Lattice gas on the layered tetragonal lattice, with V₁, V₂, V₃, W₁ and W₂

The infinite layered tetragonal lattice consists of the integer points (x, y, z), with metric R² = 2x² + 2y² + 3z². Each site has an occupation n = 0 or 1, and H = Σ V nᵢnⱼ + Σ W nᵢnⱼnₖ, counting each pair once, with couplings labelled by symmetry class. W₁ acts on every image of the right triangle (0,0,0), (1,0,0), (0,1,0) (4 per site). W₂ acts on every image of the right triangle (0,0,0), (1,0,0), (0,0,1) (8 per site).

class | R² | example | pairs per site
1 | 2 | (0,0,0) to (1,0,0) | 2
2 | 3 | (0,0,0) to (0,0,1) | 1
3 | 4 | (0,0,0) to (1,1,0) | 2

Bound the least energy per site E₀ at each density θ from 0 to 1, for (V₁, V₂, V₃, W₁, W₂) = (3, 1, 2, 1, 1), (20, 2, 10, −1, 4), (12, −4, 3, 3, −2), (20, 9, 4, 10, −7) and (6, 4, 4, −3, 3).

With spatial averages θ = ⟨n⟩, P = ⟨nᵢnⱼ⟩ and T = ⟨nᵢnⱼnₖ⟩, the energy per site is E = 2V₁P₁ + V₂P₂ + 2V₃P₃ + 4W₁T₁ + 8W₂T₂. An inequality that holds in every state of a small cluster can be averaged over all the cluster's symmetry images. That makes it a linear constraint on these moments in any configuration, periodic or not. Below, a, b, c, … are the values on a cluster's sites, in order, and brackets give the classes of their pairs. Coexisting domains of two structures attain the chord between their points (θ, E). Kanamori's method proves a chord to be E₀ by writing E minus the chord as a sum of nonnegative terms.

For (3, 1, 2, 1, 1), E = 6P₁ + P₂ + 4P₃ + 4T₁ + 8T₂. A search of periodic cells suggests these structures, with moments (θ, P₁, P₂, P₃, T₁, T₂):
I: the empty lattice; (0, 0, 0, 0, 0, 0); E = 0
II: particles only at (0,0,0), with periods (1,1,1), (1,−1,1), (−1,1,1) (4-site cell, space group I4/mmm); (1/4, 0, 0, 0, 0, 0); E = 0
III: particles only where y + z ≡ 0 mod 2 (2-site cell, space group Cmmm); (1/2, 1/4, 0, 0, 0, 0); E = 3/2
IV: vacancies only at (0,0,0), with periods (1,1,1), (1,−1,1), (−1,1,1) (4-site cell, space group I4/mmm); (3/4, 1/2, 1/2, 1/2, 1/4, 1/4); E = 17/2
V: the full lattice; (1, 1, 1, 1, 1, 1); E = 23

Chord I–II is exact, as E = 6P₁ + P₂ + 4P₃ + 4T₁ + 8T₂ ≥ 0.
On the square a (0,0,0), b (1,0,0), c (0,1,0), d (1,1,0) [ab, ac, bd, cd in class 1; ad, bc in 3], the integer N = a+b+c+d has ⟨N⟩ = 4θ and ⟨N²⟩ = 4θ + 8P₁ + 4P₃, so (N−1)(N−2) ≥ 0 gives L₁ = 1 − 4θ + 4P₁ + 2P₃ ≥ 0.
Chord II–III is exact, as E − (6θ − 3/2) = (3/2)L₁ + P₂ + P₃ + 4T₁ + 8T₂ ≥ 0.
On (0,0,0), (0,0,1) [in class 2], L₂ = ⟨(1−a)(1−b)⟩ = 1 − 2θ + P₂ ≥ 0.
On the right triangle a (0,0,0), b (1,0,0), c (0,1,0) [ab, ac in class 1; abc in T₁], L₃ = ⟨a(1−b)(1−c)⟩ = θ − 2P₁ + T₁ ≥ 0.
On (0,0,0), (1,0,0), (0,1,0) [ab, ac in 1; bc in 3; abc in T₁], L₄ = ⟨(1−a)(1−b)(1−c)⟩ = 1 − 3θ + 2P₁ + P₃ − T₁ ≥ 0.
On the square a (0,0,0), b (1,0,0), c (0,1,0), d (1,1,0), add these lines, whose means follow the arrows:
  a + b + c + d → 4θ
  −2(ab + ac + bd + cd) → −8P₁
  −2(ad + bc) → −4P₃
  3(abc + abd + acd + bcd) → 12T₁
Over 2⁴ states the least sum is 0, so L₅ = θ − 2P₁ − P₃ + 3T₁ ≥ 0.
On the rectangle a (0,0,0), b (1,0,0), c (0,0,1), d (1,0,1), add:
  −(a + b + c + d) → −4θ
  abc + abd + acd + bcd → 4T₂
Over 2⁴ states the least sum is −2, so L₆ = 1 − 2θ + 2T₂ ≥ 0.
Chord III–IV is exact, as E − (28θ − 25/2) = L₂ + L₃ + (15/2)L₄ + (7/2)L₅ + 4L₆ ≥ 0.
On (0,0,0), (1,0,0) [in class 1], L₇ = ⟨(1−a)(1−b)⟩ = 1 − 2θ + P₁ ≥ 0.
On (0,0,0), (1,0,0), (0,0,1) [ab in 1; ac in 2; abc in T₂], L₈ = ⟨a(1−b)(1−c)⟩ = θ − P₁ − P₂ + T₂ ≥ 0.
Chord IV–V is exact, as E − (58θ − 35) = 9L₂ + 8L₃ + 4L₄ + 22L₇ + 8L₈ ≥ 0.

So at chemical potential μ the ground state has θ = 1/4 for 0 < μ < 6, θ = 1/2 for 6 < μ < 28 and θ = 3/4 for 28 < μ < 58. A linear program at fixed θ also bounds E₀, starting from the range that the one-site moment leaves each term alone (Fréchet's inequalities). The table gives its bound at the θ of II, III and IV as larger clusters are admitted, and the worst gap there, relative to the 11/4 by which III beats a random arrangement with the same θ, which has E = 17/4.

θ | 1/4 | 1/2 | 3/4 | gap
each term alone (Fréchet) | 0 | 0 | 17/2 | 55%
plus L on ≤ 3 sites | 0 | 3/2 | 17/2 | 0
plus L on ≤ 4 sites | 0 | 3/2 | 17/2 | 0

For (20, 2, 10, −1, 4), E = 40P₁ + 2P₂ + 20P₃ − 4T₁ + 32T₂. The candidates are:
I: θ = 0, E = 0
II: θ = 1/4, E = 0
VI: particles only where x + y + z ≡ 0 mod 2 (2-site cell, space group I4/mmm); (1/2, 0, 0, 1/2, 0, 0); E = 10
IV: θ = 3/4, E = 38
V: θ = 1, E = 90

On (0,0,0), (1,0,0), (0,1,0) [bc in class 3; abc in T₁], L₉ = ⟨bc(1−a)⟩ = P₃ − T₁ ≥ 0.
Chord I–II is exact, as E = 4L₉ + 40P₁ + 2P₂ + 16P₃ + 32T₂ ≥ 0.
On the sites of L₅, add:
  −4(a + b + c + d) → −16θ
  4(ab + ac + bd + cd) → 16P₁
  4(ad + bc) → 8P₃
  −3(abc + abd + acd + bcd) → −12T₁
Over 2⁴ states the least sum is −4, so L₁₀ = 1 − 4θ + 4P₁ + 2P₃ − 3T₁ ≥ 0.
Chord II–VI is exact, as E − (40θ − 10) = (26/3)L₁ + (4/3)L₁₀ + 2P₂ + 32T₂ ≥ 0.
Chord VI–IV is exact, as E − (112θ − 46) = 2L₂ + 28L₄ + 8L₅ + 16L₆ ≥ 0.
Chord IV–V is exact, as E − (208θ − 118) = 34L₂ + 16L₃ + 20L₄ + 64L₇ + 32L₈ ≥ 0.
So θ = 1/4 for 0 < μ < 40, θ = 1/2 for 40 < μ < 112 and θ = 3/4 for 112 < μ < 208.

For (12, −4, 3, 3, −2), E = 24P₁ − 4P₂ + 6P₃ + 12T₁ − 16T₂. The candidates are:
I: θ = 0, E = 0
VII: particles only at (0,0,0), with periods (0,0,1), (2,0,0), (0,2,0) (4-site cell, space group P4/mmm); (1/4, 0, 1/4, 0, 0, 0); E = −1
VIII: particles only where y ≡ 0 mod 2 (2-site cell, space group Pmmm); (1/2, 1/4, 1/2, 0, 0, 1/4); E = 0
IX: vacancies only at (0,0,0), with periods (0,0,1), (2,0,0), (0,2,0) (4-site cell, space group P4/mmm); (3/4, 1/2, 3/4, 1/2, 1/4, 1/2); E = 7
V: θ = 1, E = 22

On (0,0,0), (1,0,0), (0,0,1) [ab in class 1; abc in T₂], L₁₁ = ⟨ab(1−c)⟩ = P₁ − T₂ ≥ 0.
Chord I–VII is exact, as E + 4θ = 4L₈ + 20L₁₁ + 8P₁ + 6P₃ + 12T₁ ≥ 0.
Chord VII–VIII is exact, as E − (4θ − 2) = 2L₁ + 4L₈ + 20L₁₁ + 2P₃ + 12T₁ ≥ 0.
Chord VIII–IX is exact, as E − (28θ − 14) = 2L₃ + 14L₄ + 8L₅ + 4L₈ + 20L₁₁ ≥ 0.
Chord IX–V is exact, as E − (60θ − 38) = 18L₃ + 6L₄ + 32L₇ + 4L₈ + 20L₁₁ ≥ 0.
So θ = 1/4 for −4 < μ < 4, θ = 1/2 for 4 < μ < 28 and θ = 3/4 for 28 < μ < 60. At θ = 1/2 the linear program's bound, with Fréchet's inequalities always kept, drops from 0 to −7 without L₁₁. No other single L matters there.

For (20, 9, 4, 10, −7), E = 40P₁ + 9P₂ + 8P₃ + 40T₁ − 56T₂. The candidates are:
I: θ = 0, E = 0
II: θ = 1/4, E = 0
VIII: θ = 1/2, E = 1/2
IX: θ = 3/4, E = 51/4
V: θ = 1, E = 41

On the tetrahedron a (0,0,0), b (1,0,0), c (0,1,0), d (0,0,1) [ad in class 2; abc in T₁; abd, acd in T₂], L₁₂ = ⟨abc(1−d) + ad(1−b)(1−c)⟩ = P₂ + T₁ − 2T₂ ≥ 0.
Chord I–II is exact, as E = 40L₁₁ + 8L₁₂ + P₂ + 8P₃ + 32T₁ ≥ 0.
Chord II–VIII is exact, as E − (2θ − 1/2) = (1/2)L₁ + 38L₁₁ + 9L₁₂ + 7P₃ + 31T₁ ≥ 0.
Chord VIII–IX is exact, as E − (49θ − 24) = 7L₃ + 24L₄ + 16L₅ + 38L₁₁ + 9L₁₂ ≥ 0.
Chord IX–V is exact, as E − (113θ − 72) = 39L₃ + 8L₄ + 64L₇ + 38L₁₁ + 9L₁₂ ≥ 0.
So θ = 1/4 for 0 < μ < 2, θ = 1/2 for 2 < μ < 49 and θ = 3/4 for 49 < μ < 113. At θ = 3/4 the linear program's bound drops from 51/4 to 21/2 without L₁₂. No other single L matters there.

For (6, 4, 4, −3, 3), E = 12P₁ + 4P₂ + 8P₃ − 12T₁ + 24T₂. The candidates are:
I: θ = 0, E = 0
II: θ = 1/4, E = 0
III: θ = 1/2, E = 3
X: vacancies only at (0,0,0), (1,0,0), (0,1,0), with periods (2,0,0), (0,2,0), (1,1,2) (8-site cell, space group I4/mmm); (5/8, 1/2, 1/4, 1/2, 1/2, 1/8); E = 8
XI: vacancies only where 2x + 2y + z ≡ 0 mod 4 (4-site cell, space group I4/mmm); (3/4, 1/2, 1/2, 3/4, 1/2, 1/4); E = 14
V: θ = 1, E = 36

On the sites of L₃, ⟨ab(1−c) + ac(1−b)⟩ = 2P₁ − 2T₁, so L₁₃ = P₁ − T₁ ≥ 0.
Chord I–II is exact, as E = 8L₉ + 4L₁₃ + 8P₁ + 4P₂ + 24T₂ ≥ 0.
On a (0,0,0), b (1,0,0), c (0,1,0), d (1,1,0), e (0,0,1), f (1,0,1), g (0,1,1), k (1,1,1), add:
  −4(a + b + c + d + e + f + g + k) → −32θ
  4(ab + ac + bd + cd + ef + eg + fk + gk) → 32P₁
  6(ae + bf + cg + dk) → 24P₂
  4(ad + bc + ek + fg) → 16P₃
  −4(abc + abd + acd + bcd + efg + efk + egk + fgk) → −32T₁
  −(abe + abf + ace + acg + aef + aeg + bdf + bdk + bef + bfk + cdg + cdk + ceg + cgk + dfk + dgk) → −16T₂
Over 2⁸ states the least sum is −8, so L₁₄ = 1 − 4θ + 4P₁ + 3P₂ + 2P₃ − 4T₁ − 2T₂ ≥ 0.
Chord II–III is exact, as E − (12θ − 3) = 2L₉ + 2L₁₀ + L₁₄ + P₂ + 26T₂ ≥ 0.
Chord III–X is exact, as E − (40θ − 17) = L₂ + 13L₆ + 2L₉ + 2L₁₀ + L₁₄ ≥ 0.
Chord X–XI is exact, as E − (48θ − 22) = 8L₂ + 10L₆ + 4L₈ + 4L₁₀ ≥ 0.
Chord XI–V is exact, as E − (88θ − 52) = 28L₂ + 20L₇ + 24L₈ + 4L₁₀ ≥ 0.
So θ = 1/4 for 0 < μ < 12, θ = 1/2 for 12 < μ < 40, θ = 5/8 for 40 < μ < 48 and θ = 3/4 for 48 < μ < 88. At θ = 3/4 the linear program's bound drops from 14 to 40/3 without L₈. No other single L matters there.

The searches whose results were kept took 2 s.